Moments of a positive wave function for a sextic potential in two dimensions

(a) A particle in two dimensions has H = −∇² + V with V = 4r⁶ + 4r⁴ + r² (ħ²/2m = 1). E₀ is its lowest energy with angular momentum ℓ = 2. Enclose E₀ by the method of Handy and Bessis, with no trial state.
(b) As in (a), with V = 4r⁶ + 8r⁴ + r².

Bounds are rounded outwards (lower ones down, upper ones up). Gaps and percentages come from the rounded numbers as printed.

(a) Writing ψ = r²e^(2iθ)f(r) makes f a radial function in 6 dimensions, with ∇²f = f″ + 5f′/r and weight r⁵.

The lowest eigenfunction f is positive, so μₙ = (r²ⁿ e^(−r⁴/2 − r²/2), f) are moments of a positive measure; set μ₀ = 1. Moving H onto the test function gives Eμₙ = (H(r²ⁿ e^(−r⁴/2 − r²/2)), f), which fixes each next moment.

Eμ₀ = 6μ₀ + 16μ₁ gives μ₁ = (E − 6)/16. Now μ₁ ≥ 0, that is E ≥ 6.

Eμ₁ = −12μ₀ + 10μ₁ + 24μ₂ gives μ₂ = (E² − 16E + 252)/384. By Cauchy–Schwarz, μ₀μ₂ − μ₁² ≥ 0, that is −E² + 4E + 396 ≥ 0. Its real zeros are near −18.0 and 22.000. It is negative for E ≥ 22.1, so E₀ < 22.1.

Eμ₂ = −32μ₁ + 14μ₂ + 32μ₃ gives μ₃ = (E³ − 30E² + 1244E − 8136)/12288. By Cauchy–Schwarz, μ₁μ₃ − μ₂² ≥ 0, that is −E⁴ + 20E³ + 1232E² − 14544E − 107568 ≥ 0. Its real zeros are near −31.1, −5.29, 16.353 and 40.0. It is negative on [6, 16.3], so E₀ > 16.3.

So 16.3 ≤ E₀ ≤ 22.1, a gap of 31% of the height above the bottom of the well. Numerically (uncertified) E₀ ≈ 18.85. On the same scale the lower bounds 6.0 and 16.3 miss it by 68% and 14%, and the upper by 17%.

(b) The lowest eigenfunction f is positive, so μₙ = (r²ⁿ e^(−r⁴/2 − r²), f) are moments of a positive measure; set μ₀ = 1. Moving H onto the test function gives Eμₙ = (H(r²ⁿ e^(−r⁴/2 − r²)), f), which fixes each next moment.

Eμ₀ = 12μ₀ + 13μ₁ gives μ₁ = (E − 12)/13. Now μ₁ ≥ 0, that is E ≥ 12.

Eμ₁ = −12μ₀ + 20μ₁ + 21μ₂ gives μ₂ = (E² − 32E + 396)/273. By Cauchy–Schwarz, μ₀μ₂ − μ₁² ≥ 0, that is −2E² + 22E + 531 ≥ 0. Its real zeros are near −11.7 and 22.697. It is negative for E ≥ 22.7, so E₀ < 22.7.

Eμ₂ = −32μ₁ + 28μ₂ + 29μ₃ gives μ₃ = (E³ − 60E² + 1964E − 19152)/7917. By Cauchy–Schwarz, μ₁μ₃ − μ₂² ≥ 0, that is −2E⁴ + 86E³ + 925E² − 40536E + 69660 ≥ 0. Its real zeros are near −22.2, 1.80, 20.0855 and 43.3. It is negative on [12, 20.08], so E₀ > 20.08.

So 20.08 ≤ E₀ ≤ 22.70, a gap of 12% of the height above the bottom of the well. Numerically (uncertified) E₀ ≈ 21.057. On the same scale the lower bounds 12.00 and 20.08 miss it by 43% and 4.6%, and the upper by 7.8%.